The hyperfine ground state of a colour centre with 23 nuclei

A spin 1/2, S₁, has H = Σ A S₁·I (model values, MHz) with 1 × ¹⁵N (I = 1/2, A = 40), 2 × ¹³C (I = 1/2, A = 15), 6 × ¹³C (I = 1/2, A = 10), 3 × ¹³C (I = 1/2, A = 8), 3 × ¹³C (I = 1/2, A = 5), 6 × ¹³C (I = 1/2, A = 4) and 2 × ¹³C (I = 1/2, A = 3). Bound the lowest energy E₀.

Bounds are rounded outwards (lower ones down, upper ones up), term by term in the sums for δ. Errors come from the printed bounds.

E₀ is at least the sum of the minima of H's parts, and for spins a ≤ b a dot product lies between −a(b+1) and ab. Nucleus by nucleus, E₀ ≥ −40×(1/2)×(1/2 + 1) − 2×15×(1/2)×(1/2 + 1) − 6×10×(1/2)×(1/2 + 1) − 3×8×(1/2)×(1/2 + 1) − 3×5×(1/2)×(1/2 + 1) − 6×4×(1/2)×(1/2 + 1) − 2×3×(1/2)×(1/2 + 1) = −149.25.

Call the groups' total spins S₂ to S₈. A star of bonds has no sign problem, so by Perron–Frobenius the ground state has each at its largest size, K = 1/2 for S₂, 2×1/2 = 1 for S₃, 6×1/2 = 3 for S₄, 3×1/2 = 3/2 for S₅, 3×1/2 = 3/2 for S₆, 6×1/2 = 3 for S₇ and 2×1/2 = 1 for S₈. Lieb–Mattis gives its total spin, S = |1/2 + 1 + 3 + 3/2 + 3/2 + 3 + 1 − 1/2| = 11. The collinear state gives E₀ ≤ −(1/2)×(40×1/2 + 15×1 + 10×3 + 8×3/2 + 5×3/2 + 4×3 + 3×1) = −49.75, and group by group E₀ ≥ −40×(1/2)×(1/2 + 1) − 15×(1/2)×(1 + 1) − 10×(1/2)×(3 + 1) − 8×(1/2)×(3/2 + 1) − 5×(1/2)×(3/2 + 1) − 4×(1/2)×(3 + 1) − 3×(1/2)×(1 + 1) = −92.25.

Slice the couplings into nested layers, each with one coupling to a sum of spins S(…):
  25 S₁·S₂ ≥ −25×(1/2)×(1/2 + 1) = −18.75
  5 S₁·S(2,3) ≥ −5×(1/2)×(3/2 + 1) = −6.25
  2 S₁·S(2,3,4) ≥ −2×(1/2)×(9/2 + 1) = −5.5
  3 S₁·S(2,3,4,5) ≥ −3×(1/2)×(6 + 1) = −10.5
  S₁·S(2…6) ≥ −1×(1/2)×(15/2 + 1) = −4.25
  S₁·S(2…7) ≥ −1×(1/2)×(21/2 + 1) = −5.75
  3 S₁·S(2…8) ≥ −3×(1/2)×(23/2 + 1) = −18.75
So E₀ ≥ −69.75.

For spin 1/2 and A > 0 the ground state has every group up and the central spin down, mixed with single flip-flops. Its energy is −ΣAK/2 − δ, where the secular equation reads δ = Σ A²K/(2ΣAK + 2δ − A). Here 2ΣAK = 199 and A²K = 40²×1/2 = 800, 15²×1 = 225, 10²×3 = 300, 8²×3/2 = 96, 5²×3/2 = 37.5, 4²×3 = 48, 3²×1 = 9. The right side falls with δ, so upper and lower bounds alternate, starting from half the largest A:
  δ ≤ 20 gives δ ≥ 800/199 + 225/224 + 300/229 + 96/231 + 37.5/234 + 48/235 + 9/236 ≥ 4.02 + 1.004 + 1.31 + 0.415 + 0.16 + 0.204 + 0.038 = 7.151
  δ ≥ 7.151 gives δ ≤ 800/173.302 + 225/198.302 + 300/203.302 + 96/205.302 + 37.5/208.302 + 48/209.302 + 9/210.302 ≤ 4.617 + 1.135 + 1.476 + 0.468 + 0.181 + 0.23 + 0.043 = 8.15
  δ ≤ 8.15 gives δ ≥ 800/175.3 + 225/200.3 + 300/205.3 + 96/207.3 + 37.5/210.3 + 48/211.3 + 9/212.3 ≥ 4.5636 + 1.1233 + 1.4612 + 0.463 + 0.1783 + 0.2271 + 0.0423 = 8.0588
  δ ≥ 8.0588 gives δ ≤ 800/175.1176 + 225/200.1176 + 300/205.1176 + 96/207.1176 + 37.5/210.1176 + 48/211.1176 + 9/212.1176 ≤ 4.5684 + 1.1244 + 1.4626 + 0.4636 + 0.1785 + 0.2274 + 0.0425 = 8.0674
So E₀ ≥ −(199/4 + 8.0674) = −57.8174, and E₀ ≤ −57.8088.

From above, couple spins of sizes a and b to c (a ⊗ b → c), step by step. In a coupled state Sᵢ acts as gᵢS(X) (projection theorem), with g = 1 at first. Joining X to Y adds the energy G times the product S(X)·S(Y), where G = Σ A gᵢgⱼ over the bonds between them:
  Align S(2…6) to 15/2: g = 1/15 for spin 1/2, 2/15 for spin 1, 1/5 for spin 3/2 and 2/5 for spin 3.
  Align S(7,8) to 4: g = 1/4 for spin 1 and 3/4 for spin 3.
  S₁ with S(2…6), 1/2 ⊗ 15/2 → 7: product (56 − 0.75 − 63.75)/2 = −4.25, G = 40×(1/15) + 15×(2/15) + 10×(2/5) + 8×(1/5) + 5×(1/5) = 169/15, energy −2873/60; g scales by (0.75 − 4.25)/56 = −1/16 and 17/16.
  S(1…6) with S(7,8), 7 ⊗ 4 → 11: product (132 − 56 − 20)/2 = 28, G = 4×(−1/16)×(3/4) + 3×(−1/16)×(1/4) = −15/64, energy −6.5625.
So E₀ ≤ −2873/60 − 6.5625 < −54.445, with S = 11.

Diagonalizing 8 states certifies −57.8164 ≤ E₀ ≤ −57.8163 MHz. Measured from the upper end, and relative to the 8.0663 that it gains below the collinear state, the errors are 1134% for nuclei, 427% for groups, 148% for layers, 0.014% for δ's lower bound on E₀ and 42% for the coupled state. At total Sᶻ = 11, ⟨Sᶻ⟩ ≈ −0.420 for S₁, 0.452 for S₂, 0.990 for S₃, 2.987 for S₄, 1.496 for S₅, 1.498 for S₆, 2.998 for S₇ and 1.000 for S₈, which add up to it apart from rounding.